Proving the ground-state spin of a seven-site cluster with 14 bonds as a hopping varies

The seven sites have one orbital each, and the 14 bonds are 1–2–…–7, 2–4, 2–6, 2–7, 3–6, 3–7, 4–6, 4–7 and 5–7. The Hamiltonian is H = −t Σ hᵢⱼ + U Σ nᵢ↑nᵢ↓ + V Σ (nᵢ − 1)(nⱼ − 1), where hᵢⱼ = Σσ (c†ᵢσ cⱼσ + h.c.) hops along a bond. Here t = 1, U = 4 and V = 2 on the bonds, so energies are in units of t.

Let H(λ) be this Hamiltonian with the hopping on 3–4, 3–6 and 3–7 multiplied by λ. E(S) is the finite model's lowest energy with six electrons and total spin S. Which spin is lowest at each point of 0.2 ≤ λ ≤ 0.8?

Lower bounds are rounded down, intervals where the spin is proved are rounded inwards, and those that contain a crossing outwards. Percentages come from the printed intervals.

Values on a grid prove nothing in between, but each E is a minimum of functions linear in λ, and so is concave. It therefore lies above the chord through any two lower bounds, between their points, and below the straight line ⟨H(λ)⟩ of any one trial state, whose slope is that state's hopping energy on the scaled bonds per unit λ. The lower bounds below come from verified Cholesky factorizations (the numbers of multiplets are 490 for S = 0 and 588 for S = 1; 1.1 s in all), and the lines from the lowest state at each point, rounded upwards.

λ | E(0) ≥ | line above E(0) | E(1) ≥ | line above E(1) | other spins ≥
0.2 | −6.8150 | −6.7681 − 0.2338λ | −6.8554 | −6.8959 + 0.2033λ | −5.9511
0.4 | −6.8939 | −6.6729 − 0.5521λ | −6.9142 | −6.7174 − 0.4915λ | −6.0448
0.46 | −6.9299 | −6.6323 − 0.6467λ | −6.9461 | −6.6826 − 0.5725λ | −6.0856
0.482 | −6.9582 | −6.2684 − 1.4308λ | −6.9590 | −6.6683 − 0.6029λ | −6.1021
0.5 | −6.9843 | −6.2511 − 1.466λ | −6.9701 | −6.6559 − 0.6281λ | −6.1162
0.8 | −7.4907 | −5.9912 − 1.8742λ | −7.2284 | −6.3312 − 1.1213λ | −6.4334

The lines above E(0) from λ = 0.5 and 0.8 meet at λ ≈ 0.6367, at a height of −7.1845. The nearest rival chord, under E(1), is at −7.0878 there and clears both ends too, so S = 0 on that whole interval. Between λ = 0.5 and 0.482, the chord under E(1) minus the line −6.2511 − 1.466λ above E(0) goes from 0.0140 to −0.001288, which gives S = 0 from 0.5 down to 0.484. The points were chosen one at a time, each near the middle of a long stretch that was still open. Using every interval's chords and the lines from its two ends, they decide this much:

point added | proved | share of the range left open
0.2 and 0.8 | S = 1 on (0.2, 0.23); S = 0 on (0.591, 0.8) | 60%
0.5 | S = 1 on (0.2, 0.252); S = 0 on (0.488, 0.8) | 39%
0.4 | S = 1 on (0.2, 0.448); S = 0 on (0.485, 0.8) | 6.2%
0.46 | S = 1 on (0.2, 0.48); S = 0 on (0.484, 0.8) | 0.67%
0.482 | S = 1 on (0.2, 0.4828); S = 0 on (0.4832, 0.8) | 0.067%

The triplet and the singlet cross somewhere in 0.4828 ≤ λ ≤ 0.4832. At λ = 0.482 their lines' slopes are −0.6029 and −1.4308, so raising λ favours the singlet.